The order of the levels of a potential that changes its power

In the continuum in three dimensions, H = −∇² + V(r) (ħ = 1, mass ½), with V(r) = 0.5r²/√(1 + r²). A level's label starts with its number of radial nodes plus one. In what order do the lowest levels come, and how short a proof does each step have?

Bounds are rounded outwards (lower ones down, upper ones up), and each staircase's heights away from the curve that it bounds, sometimes with an extra margin. Gaps between levels come from the printed numbers.

At a fixed energy ε, the reduced radial function obeys w″ = Qw, with Q = ℓ(ℓ + 1)/r² + (V − ε). By Sturm's theorem its zeros count the sector's levels below ε, and raising Q can only remove zeros. So a staircase above Q can prove that one level is below ε, and a staircase below Q that the next is above. The table lists consecutive levels from a validated integration, with the running number of states, not counting spin. It then gives the uncertified kinetic energy, the gap to the next level, between the middles of their intervals and relative to the lower one's kinetic energy, a separating ε, and the fewest steps found for the two staircases, with at most 60 each and round radii.

level | E between | states | ⟨T⟩ | gap | ε | steps
1s | 1.3626 and 1.3627 | 1 | 0.509 | 131% | 1.7 | 5 + 2
1p | 2.0307 and 2.0308 | 4 | 0.727 | 64% | 2.2 | 11 + 5
2s | 2.4972 and 2.4973 | 5 | 0.874 | 12% | 2.55 | 34 + 19
1d | 2.6055 and 2.6056 | 10 | 0.912 | 44% | 2.8 | 9 + 9
2p | 3.008 and 3.009 | 13 | 1.04 | 11% | 3.07 | 43 + 18
1f | 3.121 and 3.122 | 20 | 1.08 | 27% | 3.21 | 16 + 9
3s | 3.4143 and 3.4144 | 21 | 1.17 | 6.2% | – | none found
2d | 3.4868 and 3.4869 | 26 | 1.20 | 9.2% | 3.56 | 34 + 24
1g | 3.597 and 3.598 | 35 | 1.23 | – | – | –

Three of these pairs of staircases are written out below. On a step of height ±k², let a be k times its length. Then y = w′/w becomes k(y + k tanh a)/(k + y tanh a) for +k², and k(y − k tan a)/(k + y tan a) for −k². w starts at zero, and the last step adds a zero if it's entered with y < −k. A wall is an infinitely high step, which starts w at zero or ends the count. Each row gives the radius where a step ends, its height (proved in interval arithmetic), a, the new y and the zeros so far. The proof itself uses unrounded a and y.

For 1p < 2.2, Q = 2/r² − 2.2 + 0.5r²/√(1 + r²), and a staircase above Q must give at least one zero:
r | height | a | y | zeros
0.43 | wall | – | ∞ | 0
0.8 | 8.702 | 1.091 | 3.699 | 0
1.15 | 1.175 | 0.3794 | 1.830 | 0
1.5 | −0.253 | 0.1760 | 1.057 | 0
2.6 | −0.687 | 0.9117 | −0.005062 | 0
3.1 | −0.516 | 0.3592 | −0.2755 | 0
3.6 | −0.311 | 0.2788 | −0.5068 | 0
4.2 | −0.043 | 0.1244 | −0.7673 | 0
5 | 0.332 | 0.4610 | −1.218 | 0
7 | 1.306 | 2.286 | 2.247 | 1
∞ | wall | – | – | 1

For 2s > 2.2, Q = 0.5r²/√(1 + r²) − 2.2, and a staircase below Q must give at most one zero:
r | height | a | y | zeros
2.6 | −2.21 | 3.865 | 1.683 | 1
3.4 | −0.99 | 0.7960 | 0.2444 | 1
4.2 | −0.57 | 0.6040 | −0.2261 | 1
5.2 | −0.16 | 0.4000 | −0.5193 | 1
∞ | 0.35 | – | k ≈ 0.5916 | 1

For 1d < 2.8, Q = 6/r² − 2.8 + 0.5r²/√(1 + r²), and a staircase above Q must give at least one zero:
r | height | a | y | zeros
1.1 | wall | – | ∞ | 0
1.75 | 2.566 | 1.041 | 2.058 | 0
2.3 | −0.081 | 0.1565 | 0.9401 | 0
3.6 | −0.602 | 1.009 | −0.09972 | 0
4.2 | −0.416 | 0.3870 | −0.3870 | 0
4.8 | −0.19 | 0.2615 | −0.6606 | 0
5.7 | 0.192 | 0.3944 | −1.142 | 0
7.7 | 1.12 | 2.117 | 2.360 | 1
∞ | wall | – | – | 1

For 2p > 2.8, Q = 2/r² − 2.8 + 0.5r²/√(1 + r²), and a staircase below Q must give at most one zero:
r | height | a | y | zeros
0.65 | 2.11 | 0.9442 | 1.971 | 0
1.05 | −0.61 | 0.3124 | 0.9468 | 0
3.7 | −1.41 | 3.147 | 0.9369 | 1
4.3 | −0.87 | 0.5596 | 0.2164 | 1
4.9 | −0.6 | 0.4648 | −0.1508 | 1
5.5 | −0.32 | 0.3394 | −0.3870 | 1
6.3 | −0.03 | 0.1386 | −0.5973 | 1
11 | 0.36 | 2.820 | −0.1306 | 1
∞ | 2.69 | – | k ≈ 1.640 | 1

For 1f < 3.21, Q = 12/r² − 3.21 + 0.5r²/√(1 + r²), and a staircase above Q must give at least one zero:
r | height | a | y | zeros
1.15 | wall | – | ∞ | 0
1.65 | 6.298 | 1.255 | 2.954 | 0
2 | 1.904 | 0.4829 | 1.823 | 0
2.3 | 0.685 | 0.2483 | 1.318 | 0
2.6 | 0.114 | 0.1013 | 0.9698 | 0
2.9 | −0.221 | 0.1410 | 0.6985 | 0
3.2 | −0.412 | 0.1926 | 0.4730 | 0
4.1 | −0.504 | 0.6389 | −0.03640 | 0
4.5 | −0.42 | 0.2592 | −0.2114 | 0
4.9 | −0.309 | 0.2224 | −0.3688 | 0
5.3 | −0.178 | 0.1688 | −0.5178 | 0
5.7 | −0.033 | 0.07266 | −0.6701 | 0
6.2 | 0.163 | 0.2019 | −0.8808 | 0
7 | 0.5 | 0.5657 | −1.433 | 0
9.5 | 1.647 | 3.208 | 1.362 | 1
∞ | wall | – | – | 1

For 3s > 3.21, Q = 0.5r²/√(1 + r²) − 3.21, and a staircase below Q must give at most two zeros:
r | height | a | y | zeros
2.05 | −3.22 | 3.679 | 3.014 | 1
2.75 | −2.29 | 1.059 | 0.06996 | 1
4.3 | −1.92 | 2.148 | 2.384 | 2
4.9 | −1.12 | 0.6350 | 0.6032 | 2
5.4 | −0.81 | 0.4500 | 0.1272 | 2
6 | −0.56 | 0.4490 | −0.2157 | 2
6.6 | −0.26 | 0.3059 | −0.4348 | 2
7.5 | 0.05 | 0.2012 | −0.6360 | 2
∞ | 0.5 | – | k ≈ 0.7071 | 2